Stability against breakup of t d d̄ μ⁻

Four point charges move in continuous three-dimensional space, with H = Σ pᵢ²/2mᵢ + Σᵢ<ⱼ qᵢqⱼ/rᵢⱼ and ħ = 1. Particles 1 to 4 are t, d, d̄, μ⁻, with charges +1, +1, −1, −1 and masses 26.58, 17.75, 17.75, 1 in muon masses, so that energies are in muonic hartree. Only Coulomb forces act, and nothing decays. E is the bottom of the spectrum, at zero total momentum. Labels such as 13 name groups of particles. Is there a bound state, and by how much?

All bounds are rounded outwards (lower ones down, upper ones up), with T and the required −V rounded up. Percentages come from the printed numbers and, except the first trial function's, are rounded down.

By the HVZ theorem the continuum starts at the lowest breakup into two fragments. A trial energy proves binding only against lower bounds on those. A fragment with no attraction counts as 0, and a pair with attraction −g/r and ν = 1/mᵢ + 1/mⱼ has −g²/(2ν). Triples are bounded below by a verified local energy (Barta) or by their pairs. Upper bounds come from Gaussians or from their own breakups. Rounded outwards:
13 (t d̄): g = 1, ν = 1/26.58 + 1/17.75, energy [−5.3214, −5.3213]
14 (t μ⁻): g = 1, ν = 1/26.58 + 1, energy [−0.4819, −0.4818]
23 (d d̄): g = 1, ν = 1/17.75 + 1/17.75, energy −4.4375
24 (d μ⁻): g = 1, ν = 1/17.75 + 1, energy [−0.4734, −0.4733]
123 (t d d̄): [−5.3613, −5.3255], at least 0.077% below its pair 13
124 (t d μ⁻): [−0.5400, −0.5385], at least 11% below its pair 14
134 (t d̄ μ⁻): [−5.3280, −5.3213], not shown to be below its pair 13
234 (d d̄ μ⁻): [−4.4447, −4.4375], not shown to be below its pair 23

The breakups are:
fragments | their charges | energy
13 + 24 | 0, 0 | [−5.7948, −5.7946]
123 + 4 | +1, −1 | [−5.3613, −5.3255]
134 + 2 | −1, +1 | [−5.3280, −5.3213]
14 + 23 | 0, 0 | [−4.9194, −4.9193]
234 + 1 | −1, +1 | [−4.4447, −4.4375]
124 + 3 | +1, −1 | [−0.5400, −0.5385]
12 + 34 | +2, −2 | 0
The lowest is 13 + 24.

A first trial function is exp(−Σ aᵢⱼrᵢⱼ²), with a₁₃ = 32, a₁₄ = 0.0076, a₂₃ = 0.15, a₂₄ = 0.25 and the rest zero. Its kinetic energy is (3/2)Σaν ≈ (3/2)(32 × 0.09396 + 0.0076 × 1.038 + 0.15 × 0.1127 + 0.25 × 1.056) ≈ 4.94. Each ⟨1/r⟩ is √(8/(πΩ)), where Ω is the pair's resistance in a network of conductances aᵢⱼ: Ω₁₂ = 6.383, Ω₁₃ = 0.03124, Ω₁₄ = 9.894, Ω₂₃ = 6.354, Ω₂₄ = 3.888, Ω₃₄ = 9.867. The potential energy is 0.6316 − 9.028 − 0.5073 − 0.6331 − 0.8093 + 0.5080 ≈ −9.84. The total, about −4.90, is 15% short of −5.7948.

Sums of such Gaussians, with every aᵢⱼ locally optimized as a random search adds terms, under a growing cap on their widths, give in ball arithmetic the upper bounds U. Margins are relative, and rounded down.
Gaussians | U | margin below −5.7948 | seconds
1 | −4.91 | −15.3% | 0.2
3 | −5.69 | −1.81% | 0.7
8 | −5.78 | −0.256% | 1.9
20 | −5.7941 | −0.0121% | 4.2
60 | −5.7946 | −0.00346% | 8.1
200 | −5.8020 | 0.124% | 24

U first passes −5.7948 with 200 Gaussians. The system is bound, by at least 0.00720. A separate splitting of H into triples gives E ≥ −6.174, so the binding energy is at most 0.380.

In the last trial state (⟨1/r⟩ is rounded so as to raise the energy, and ⟨r⟩ is uncertified):
pairs | qᵢqⱼ | ⟨1/r⟩ | ⟨r⟩ | ⟨r⟩ of the pair alone
12 | +1 | 1.5084 | 1.32 | –
13 | −1 | 10.220 | 0.151 | 0.141
14 | −1 | 0.69426 | 2.12 | 1.56
23 | −1 | 1.9410 | 1.30 | 0.169
24 | −1 | 0.94639 | 1.58 | 1.58
34 | +1 | 0.68996 | 2.12 | –
Its potential energy is thus V ≤ −11.603, and its kinetic energy is found to be T ≤ 53.194/m₁ + 3.6991/m₂ + 55.735/m₃ + 0.45236/m₄. For other masses the same state, best dilated, gives E ≤ −V²/(4T). That proves binding if it's below each breakup whose fragments don't have opposite charges, since a 1/r tail binds any that do. For example:
change | T | E ≤ | those breakups ≥ | verdict
m₁ × 0.8 | 6.3024 | −5.340 | −5.311 (13 + 24) | bound
m₁ × 1.25 | 5.4018 | −6.230 | −6.258 (13 + 24) | undecided
m₂ × 0.8 | 5.8542 | −5.749 | −5.789 (13 + 24) | undecided
m₂ × 1.25 | 5.7604 | −5.842 | −5.800 (13 + 24) | bound
m₃ × 0.8 | 6.5871 | −5.109 | −5.102 (13 + 24) | bound
m₃ × 1.25 | 5.1741 | −6.504 | −6.520 (13 + 24) | undecided
m₄ × 0.8 | 5.9152 | −5.689 | −5.705 (13 + 24) | undecided
m₄ × 1.25 | 5.7116 | −5.892 | −5.906 (13 + 24) | undecided
At the original masses it's enough that −V ≥ 11.597 > √(4 × 5.8021 × 5.7948). The repulsions add up to at most 2.199 and can only raise thresholds, so they could all be 0.27% stronger.

Suppose that only one level of the trial state's symmetry lay below ρ = −5.7948, which isn't proved. With the state's variance of 1.33 and ρ − U ≥ 0.00722, Temple's inequality would give E ≥ −5.80202 − 1.33/0.00722 ≥ −191, no better than −6.174. A further calculation, which weights the residual by the inverse kinetic energy (Lehmann and Goerisch), would give −5.966. Without the hypothesis, this shows only that some level lies between that value and ρ.